Ground-state phase diagram of the hard-core lattice gas on the triangular lattice

The infinite triangular lattice consists of the integer points (x, y), with metric R² = x² + xy + y². Each site has an occupation n = 0 or 1, and H = Σ V nᵢnⱼ − Σ μ nᵢ, counting each pair once, with couplings labelled by symmetry class. No two particles may form a pair of class 1, 2, 3, 4, 5 or 6.

class | R² | example | pairs per site
1 | 1 | (0,0) to (1,0) | 3
2 | 3 | (0,0) to (1,1) | 3
3 | 4 | (0,0) to (2,0) | 3
4 | 7 | (0,0) to (2,1) | 6
5 | 9 | (0,0) to (3,0) | 3
6 | 12 | (0,0) to (2,2) | 3
8 | 16 | (−3,0) to (1,0) | 3
9 | 19 | (0,0) to (3,2) | 6

Bound the ground-state energy per site, E₀, for all real V₈, V₉ and μ.

With spatial averages θ = ⟨n⟩ and P = ⟨nᵢnⱼ⟩, the energy per site is E = −μθ + 3V₈P₈ + 6V₉P₉. An inequality that holds in every state of a small cluster can be averaged over all the cluster's symmetry images. That makes it a linear constraint on these moments in any configuration, periodic or not. Below, a, b, c, … are the values on a cluster's sites, in order, and brackets give the classes of their pairs.

On the 4-site cluster a (1,0), b (5,0), c (0,2), d (0,3) [ac, ad, cd excluded; ab in class 8; bc, bd in 9], L₁ = ⟨b(1−a)(1−c)(1−d)⟩ = θ − P₈ − 2P₉ ≥ 0.
On the 21-site cluster a (0,−1), b (1,−1), c (2,−1), d (3,−1), e (−1,0), f (0,0), g (1,0), k (2,0), l (3,0), m (−1,1), o (0,1), p (1,1), r (2,1), s (3,1), t (−1,2), u (0,2), v (1,2), w (2,2), β (−1,3), γ (0,3), ζ (1,3), add these lines, whose means follow the arrows:
  3(a + e) − (b + c + d + f + g + k + l + m + o + p + r + s + t + u + v + w + β + γ + ζ) → −13θ
  bζ + dβ + ms − 3(aγ + el) → −3P₈
  −3(as + aw + ew + eζ) → −12P₉
  bw + bγ + cβ + cζ + dt + dγ + fs + fζ + lm + lβ + mw + st − 3(al + av + er + eγ) → 0, in a further class 7, with R² = 13
Over 53 allowed states the least sum is −1, so L₂ = 1 − 13θ − 3P₈ − 12P₉ ≥ 0.

These, with the obvious P₈ ≥ 0 and P₉ ≥ 0, enclose a polytope with 4 vertices. As E is linear, its least value at a vertex bounds E₀ from below.

vertex | k with Lₖ = 0 | θ | P₈ | P₉ | E
I | 1 | 0 | 0 | 0 | 0
II | 2 | 1/13 | 0 | 0 | −μ/13
III | 1, 2 | 1/16 | 1/16 | 0 | (3V₈ − μ)/16
IV | 1, 2 | 1/19 | 0 | 1/38 | (3V₉ − μ)/19

Periodic structures realize these:
I: the empty lattice.
II: particles only where 3x − y ≡ 0 mod 13 (13-site √13×√13 cell).
III: particles only at (0,0), with periods (4,0), (0,4) (16-site 4×4 cell).
IV: particles only where 2x − 3y ≡ 0 mod 19 (19-site √19×√19 cell).

As all 4 are realized, the bound is always exact. A realized vertex is a ground state wherever no adjacent vertex (in brackets) is lower:
I: μ ≤ 0 (II), 3V₈ ≥ μ (III), 3V₉ ≥ μ (IV).
II: μ ≥ 0 (I), 13V₈ + μ ≥ 0 (III), 13V₉ + 2μ ≥ 0 (IV).
III: μ ≥ 3V₈ (I), 13V₈ + μ ≤ 0 (II), 16V₉ + μ ≥ 19V₈ (IV).
IV: μ ≥ 3V₉ (I), 13V₉ + 2μ ≤ 0 (II), 19V₈ ≥ 16V₉ + μ (III).

The last table starts from the box in which each moment has its own range, and admits the Lₖ by cluster size. It counts the region's vertices and those that a structure realizes. The searches whose results were kept took 0.2 s, with candidate clusters and inequalities already listed.

inequalities | vertices | realized | relative volume
none | 8 | 1 | 47400
up to 4 sites | 4 | 1 | 3950
up to 21 sites | 4 | 4 | 1.00